Supersymmetric fermions on a graph of six sites and nine bonds

Spinless fermions may not occupy both ends of a bond, and the bonds are 1–2, 1–3, 2–4, 3–4, 3–5, 3–6, 4–5, 4–6, 5–6. Pᵢ projects on the states with all neighbours of i empty, and H = Σᵢ λᵢ²Pᵢ + Σ λᵢλⱼ(Pᵢc†ᵢcⱼPⱼ + h.c.), the second sum over bonds. Find the lowest eigenvalue E₀, and the particle numbers N at which it occurs, for
  (a) λ = (1, 1, 1, 1, 3, 3)
  (b) λ = (2, 2, 2, 2, 1, 1)
  (c) λ = (1, 3, 1, 1, 1, 1)
  (d) λ = (1, 1, 2, 2, 1, 2)

(a) Q = Σ λᵢcᵢPᵢ has Q² = 0 and QQ† + Q†Q = H. So H ≥ 0, and Q pairs every state of positive energy with one of the other parity. Counting configurations by N gives Witten's index 1 − 6 + 6 = 1, so E₀ = 0. With kets listing the occupied sites, created in ascending order, Q|i⟩ = λᵢ|∅⟩ and
  Q|14⟩ = −|1⟩ + |4⟩; Q|15⟩ = −3|1⟩ + |5⟩; Q|16⟩ = −3|1⟩ + |6⟩; Q|23⟩ = −|2⟩ + |3⟩; Q|25⟩ = −3|2⟩ + |5⟩; Q|26⟩ = −3|2⟩ + |6⟩
On N = 1 to 2, Q has the ranks 1, 5, whatever the λ, as rescaling each ket by the product of its λᵢ shows. A sector has as many zero-energy states as configurations, minus the ranks of Q into it and out of it. At N = 2 the number of zero-energy states is 6 − 5 = 1, namely |15⟩ − |16⟩ − |25⟩ + |26⟩. On that state Q gives the coefficients −3 + 3 on |1⟩, 3 − 3 on |2⟩, 1 − 1 on |5⟩, −1 + 1 on |6⟩, and Q† finds no free site. All these sums vanish. So E₀ = 0, and it occurs only at N = 2.

(b) Now
  Q|14⟩ = −2|1⟩ + 2|4⟩; Q|15⟩ = −|1⟩ + 2|5⟩; Q|16⟩ = −|1⟩ + 2|6⟩; Q|23⟩ = −2|2⟩ + 2|3⟩; Q|25⟩ = −|2⟩ + 2|5⟩; Q|26⟩ = −|2⟩ + 2|6⟩
On N = 1 to 2, Q has the ranks 1, 5. At N = 2 the number of zero-energy states is 6 − 5 = 1, namely |15⟩ − |16⟩ − |25⟩ + |26⟩. On that state Q gives the coefficients −1 + 1 on |1⟩, 1 − 1 on |2⟩, 2 − 2 on |5⟩, −2 + 2 on |6⟩, and Q† finds no free site. All these sums vanish. So E₀ = 0, and it occurs only at N = 2.

(c) Now
  Q|14⟩ = −|1⟩ + |4⟩; Q|15⟩ = −|1⟩ + |5⟩; Q|16⟩ = −|1⟩ + |6⟩; Q|23⟩ = −|2⟩ + 3|3⟩; Q|25⟩ = −|2⟩ + 3|5⟩; Q|26⟩ = −|2⟩ + 3|6⟩
On N = 1 to 2, Q has the ranks 1, 5. At N = 2 the number of zero-energy states is 6 − 5 = 1, namely 3|15⟩ − 3|16⟩ − |25⟩ + |26⟩. On that state Q gives the coefficients −3 + 3 on |1⟩, 1 − 1 on |2⟩, 3 − 3 on |5⟩, −3 + 3 on |6⟩, and Q† finds no free site. All these sums vanish. So E₀ = 0, and it occurs only at N = 2.

(d) Now
  Q|14⟩ = −2|1⟩ + |4⟩; Q|15⟩ = −|1⟩ + |5⟩; Q|16⟩ = −2|1⟩ + |6⟩; Q|23⟩ = −2|2⟩ + |3⟩; Q|25⟩ = −|2⟩ + |5⟩; Q|26⟩ = −2|2⟩ + |6⟩
On N = 1 to 2, Q has the ranks 1, 5. At N = 2 the number of zero-energy states is 6 − 5 = 1, namely 2|15⟩ − |16⟩ − 2|25⟩ + |26⟩. On that state Q gives the coefficients −2 + 2 on |1⟩, 2 − 2 on |2⟩, 2 − 2 on |5⟩, −1 + 1 on |6⟩, and Q† finds no free site. All these sums vanish. So E₀ = 0, and it occurs only at N = 2.